Exactly solvable pieces for the spin-1/2 Heisenberg model on a 1/3-depleted square lattice, J = (1, 1/2, 1/4)

Spins 1/2 sit on an infinite square lattice with 1/3 of its sites removed. Its 2D cell has four sites (A1, A2, B1, B2), and A2(−1,0) is A2 shifted by (−1,0) cells. Each cell's five bonds form three symmetry classes:
class 1, J₁ = 1: A1–A2, A1–A2(−1,0) (making chains)
class 2, J₂ = 1/2: A1–B1, A2–B2(0,−1) (making dimers)
class 3, J₃ = 1/4: B1–B2 (making dimers)
H = Σ J Sᵢ·Sⱼ counts each bond once, with ħ = 1. Bound the ground-state energy per site, e.

Decimal bounds are rounded outwards (lower ones down, upper ones up). Gaps and percentages come from the printed numbers.

Let cₖ be the mean of ⟨S·S⟩ over class k. The classes have 1/2, 1/2 and 1/4 bonds per site, so e = (1/2)c₁ + (1/4)c₂ + (1/16)c₃. An operator inequality on a small piece, averaged over its symmetry copies, constrains c₁, c₂ and c₃ in any state. Minimizing e under such constraints gives a lower bound. A piece's sites are numbered as listed, and a sum of spins shares its letter with its quantum number.

Single bonds allow −3/4 ≤ c₁, c₂, c₃ ≤ 1/4, so e ≥ −39/64, with the optimum c = (−3/4, −3/4, −3/4).

Stars.
(a) On the two-arm star {A1, A2, A2(−1,0)}, K = S₂+S₃ and T = S₁+K give S₁·K = (1/2)T(T+1) − (1/2)K(K+1) − 3/8, with minimum −1 at (K, T) = (1, 1/2) (next 0 at (0, 1/2), then 1/2 at (1, 3/2)). Its two bonds of class 1 give 2c₁ ≥ −1, which the last optimum's −3/2 violates.
(b) The two-arm star {B1, A1, B2} has the levels of (a). Its bonds 1–2 (class 2) and 1–3 (class 3) give c₂ + c₃ ≥ −1, which the last optimum's −3/2 violates.
(c) On the three-arm star {A1, A2, B1, A2(−1,0)}, K = S₂+S₃+S₄ and T = S₁+K give S₁·K = (1/2)T(T+1) − (1/2)K(K+1) − 3/8, with minimum −5/4 at (K, T) = (3/2, 1) (next −3/4 at (1/2, 0), then 1/4 at (1/2, 1)). Its bonds 1–2, 1–4 (class 1) and 1–3 (class 2) give 2c₁ + c₂ ≥ −5/4, which the last optimum's −9/4 violates.
By (a), (b) and (c), e = (1/16)(2c₁) + (1/16)(c₂ + c₃) + (3/16)(2c₁ + c₂) ≥ −1/16 − 1/16 − 15/64 = −23/64, now at c = (−1/2, −1/4, −3/4).

Trial states give upper bounds.
Put A2 and B1 down and A1 and B2 up in every cell. Then 2 of 2, 2 of 2 and 1 of 1 bonds are antiparallel, so c = (−1/4, −1/4, −1/4) and e ≤ −13/64 < −0.2031.
On each antiparallel bond, with i up and j down, now apply exp(−2iθ SˣᵢSʸⱼ), and write s = sin θ, u = cos θ. These gates commute, and a partner of spin S shortens a site's mean spin by u^(2S). Summing 2S over a site's partners gives m = 3 (A1, A2) and 2 (B1, B2). With g = uᵐ⁻¹, a gated bond's ⟨S·S⟩ is multiplied by gᵢgⱼ + s(gᵢ + gⱼ):
  c₁ = −(1/4)u⁴ − (1/2)su²
  c₂ = −(1/4)u³ − (1/4)su − (1/4)su²
  c₃ = −(1/4)u² − (1/2)su
At s = 0.39, c ≈ (−0.3451, −0.3676, −0.3915) and e ≤ −0.2889.
Or isolate the bond {A1, A2} and the bond {B1, B2}, repeated in every cell. Rotation-averaged ground states make all other bonds vanish. So e ≤ (−3/4 − 3/16)/4 = −15/64 < −0.2343.

Each row keeps the pieces above it, except in the last column. Gaps run from the exact fractions above to the −0.2889 of the gated state, relative to its magnitude.
pieces added | inequalities kept for these pieces (the strongest for each left side) | e ≥ | gap | e ≥ from these and single bonds
single bonds | 6 | −0.6094 | 111% | −0.6094
stars | 4 | −0.3594 | 24% | −0.3594
Of the inequalities kept in all rows together, one isn't printed above, as no bound in the table needs it.

So −0.3594 ≤ e ≤ −0.2889. The gated state leaves slack 0.3098 in (a), 0.2409 in (b) and 0.1922 in (c). Multiplied by 1/16, 1/16 and 3/16, that is 27.5%, 21.4% and 51.1% of the gap of 0.0705. With e ≤ −0.2889, the inequalities above force −0.500 ≤ c₁ ≤ −0.171; c₂ ≤ 0.032.